Solvable potentials from below for a cosh-type well in two-dimensional hyperbolic space

(a) A particle in two-dimensional hyperbolic space of curvature −1 has H = −∇² + V with V = (1/4) cosh⁴r − 8 sech⁴r (ħ²/2m = 1), where r is the distance from a fixed point. E₀ < E₁ < … are its levels among radial states. Bound the first levels from below, each by its own solvable potential, and enclose the spacing E₁ − E₀.
(b) As in (a), with V = (1/4) cosh⁴r − 36 sech⁴r.

Bounds are rounded outwards (lower ones down, upper ones up). Percentages and bounds on E₁ − E₀ come from the rounded numbers as printed.

(a) Here ∇²ψ = ψ″ + ψ′ coth r, with weight sinh r. Put y = sech²r ∈ (0, 1], so that y′ = −2y tanh r, tanh²r = 1 − y and V = 1/(4y²) − 8y².

By the min–max principle, V ≥ V₀ + C everywhere puts each level at least C above the matching level of V₀. The best V₀ can differ for each n.

Level n = 0. The Pöschl–Teller potential V₀ = −336y/25 has levels eₙ = 1/4 − (27/10 − 2n)² for n < 27/20, and a continuum from 1/4. Since
  y²(V − V₀ − 45/8) = 1/4 − 45y²/8 + 336y³/25 − 8y⁴ = (y − 5/12)²[(1 − y)(92/75 + 8y) + 109/600] + (19/3456 − y/432) ≥ 0
min–max gives E₀ ≥ −176/25 + 45/8 = −283/200.

Level n = 1. The Pöschl–Teller potential V₀ = −20y has levels eₙ = 1/4 − (7/2 − 2n)² for n < 7/4, and a continuum from 1/4. Since
  y²(V − V₀ − 8) = 1/4 − 8y² + 20y³ − 8y⁴ = (y − 1/3)²[y(44/3 − 8y) + 8/9] + (16/9)(y − 7/24)² ≥ 0
min–max gives E₁ ≥ −2 + 8 = 6.

Level n = 2. The Pöschl–Teller potential V₀ = −42y has levels eₙ = 1/4 − (11/2 − 2n)² for n < 11/4, and a continuum from 1/4. Since
  y²(V − V₀ − 55/4) = 1/4 − 55y²/4 + 42y³ − 8y⁴ = (y − 1/4)²[y(38 − 8y) + 7/4] + 4(y − 3/16)² ≥ 0
min–max gives E₂ ≥ −2 + 55/4 = 47/4.

Upper bounds. The eigenvalues of H on any two-dimensional subspace, its Ritz values, lie above E₀ and E₁ in turn. Take φ = sech⁴r and the orthogonal χ = (y − 7/9)φ. Matrix elements are taken as (g, Hh) = ∫(g′h′ + Vgh). Averaging over the normalized φ², ⟨yⁿ⁺¹⟩/⟨yⁿ⟩ = (2n + 7)/(2n + 9), so ⟨1/y²⟩ = 7/3, ⟨1/y⟩ = 7/5, ⟨y⟩ = 7/9, ⟨y²⟩ = 7/11, ⟨y³⟩ = 7/13 and ⟨y⁴⟩ = 7/15. Then
  (φ, Hφ) = ⟨1/(4y²) + 16 − 16y − 8y²⟩ = 7/12 + 16 − 112/9 − 56/11 = −377/396
  (φ, Hχ) = ⟨−7/(36y²) + 1/(4y) − 112/9 + 328y/9 − 160y²/9 − 8y³⟩ = −49/108 + 7/20 − 112/9 + 2296/81 − 1120/99 − 56/13 = 10234/57915
  (χ, Hχ) = ⟨49/(324y²) − 7/(18y) + 3217/324 − 3808y/81 + 5548y²/81 − 212y³/9 − 8y⁴⟩ = 343/972 − 49/90 + 3217/324 − 26656/729 + 38836/891 − 1484/117 − 56/15 = 35671/104247
  ‖χ‖² = ⟨49/81 − 14y/9 + y²⟩ = 49/81 − 98/81 + 7/11 = 28/891
The Ritz values solve (E + 377/396)(E − 35671/3276) = 3740527/3764475, so E₀ ≤ 19893/4004 − √((53336/9009)² + 3740527/3764475) < −1.03 and E₁ ≤ 19893/4004 + √((53336/9009)² + 3740527/3764475) < 10.98.

So −1.42 ≤ E₀ ≤ −1.03 and 6.00 ≤ E₁ ≤ 10.98, which gives 7.03 ≤ E₁ − E₀ ≤ 12.40. Numerically (not certified) the levels are −1.071, 8.879 and 21.321, so the lower bounds −1.42, 6.00 and 11.75 miss by 3.5%, 29% and 96% of the first spacing.

(b) Put y = sech²r ∈ (0, 1], so that y′ = −2y tanh r, tanh²r = 1 − y and V = 1/(4y²) − 36y².

Level n = 0. The Pöschl–Teller potential V₀ = −195y/4 has levels eₙ = 1/4 − (6 − 2n)² for n < 3, and a continuum from 1/4. Since
  y²(V − V₀ − 13) = 1/4 − 13y² + 195y³/4 − 36y⁴ = (1 − y)[(y − 1/4)²(4 + 36y) + 5y²/4] ≥ 0
min–max gives E₀ ≥ −143/4 + 13 = −91/4.

Level n = 1. The Pöschl–Teller potential V₀ = −1254y/25 has levels eₙ = 1/4 − (61/10 − 2n)² for n < 61/20, and a continuum from 1/4. Since
  y²(V − V₀ − 57/4) = 1/4 − 57y²/4 + 1254y³/25 − 36y⁴ = (y − 1/4)²[(1 − y)(96/25 + 36y) + 3/20] + (9/100)(y − 1/12)² ≥ 0
min–max gives E₁ ≥ −414/25 + 57/4 = −231/100.

Level n = 2. The Pöschl–Teller potential V₀ = −56y has levels eₙ = 1/4 − (13/2 − 2n)² for n < 13/4, and a continuum from 1/4. Since
  y²(V − V₀ − 31/2) = 1/4 − 31y²/2 + 56y³ − 36y⁴ = (y − 1/4)²[y(38 − 36y) + 7/4] + 4(y − 3/16)² ≥ 0
min–max gives E₂ ≥ −6 + 31/2 = 19/2.

Upper bounds. Take φ = (sech r)^(9/2) and the orthogonal χ = (y − 4/5)φ. Averaging over the normalized φ², ⟨yⁿ⁺¹⟩/⟨yⁿ⟩ = (n + 4)/(n + 5), so ⟨1/y²⟩ = 2, ⟨1/y⟩ = 4/3, ⟨y⟩ = 4/5, ⟨y²⟩ = 2/3, ⟨y³⟩ = 4/7 and ⟨y⁴⟩ = 1/2. Then
  (φ, Hφ) = ⟨1/(4y²) + 81/4 − 81y/4 − 36y²⟩ = 1/2 + 81/4 − 81/5 − 24 = −389/20
  (φ, Hχ) = ⟨−1/(5y²) + 1/(4y) − 81/5 + 909y/20 − 9y²/20 − 36y³⟩ = −2/5 + 1/3 − 81/5 + 909/25 − 3/10 − 144/7 = −817/1050
  (χ, Hχ) = ⟨4/(25y²) − 2/(5y) + 1321/100 − 1494y/25 + 6601y²/100 + 307y³/20 − 36y⁴⟩ = 8/25 − 8/15 + 1321/100 − 5976/125 + 6601/150 + 307/35 − 18 = −349/10500
  ‖χ‖² = ⟨16/25 − 8y/5 + y²⟩ = 16/25 − 32/25 + 2/3 = 2/75
The Ritz values solve (E + 389/20)(E + 349/280) = 667489/29400, so E₀ ≤ −1159/112 − √((5097/560)² + 667489/29400) < −20.62 and E₁ ≤ −1159/112 + √((5097/560)² + 667489/29400) < −0.07.

So −22.75 ≤ E₀ ≤ −20.62 and −2.31 ≤ E₁ ≤ −0.07, which gives 18.31 ≤ E₁ − E₀ ≤ 22.68. Numerically (not certified) the levels are −20.645, −0.162 and 13.543, so the lower bounds −22.75, −2.31 and 9.50 miss by 10%, 10% and 20% of the first spacing.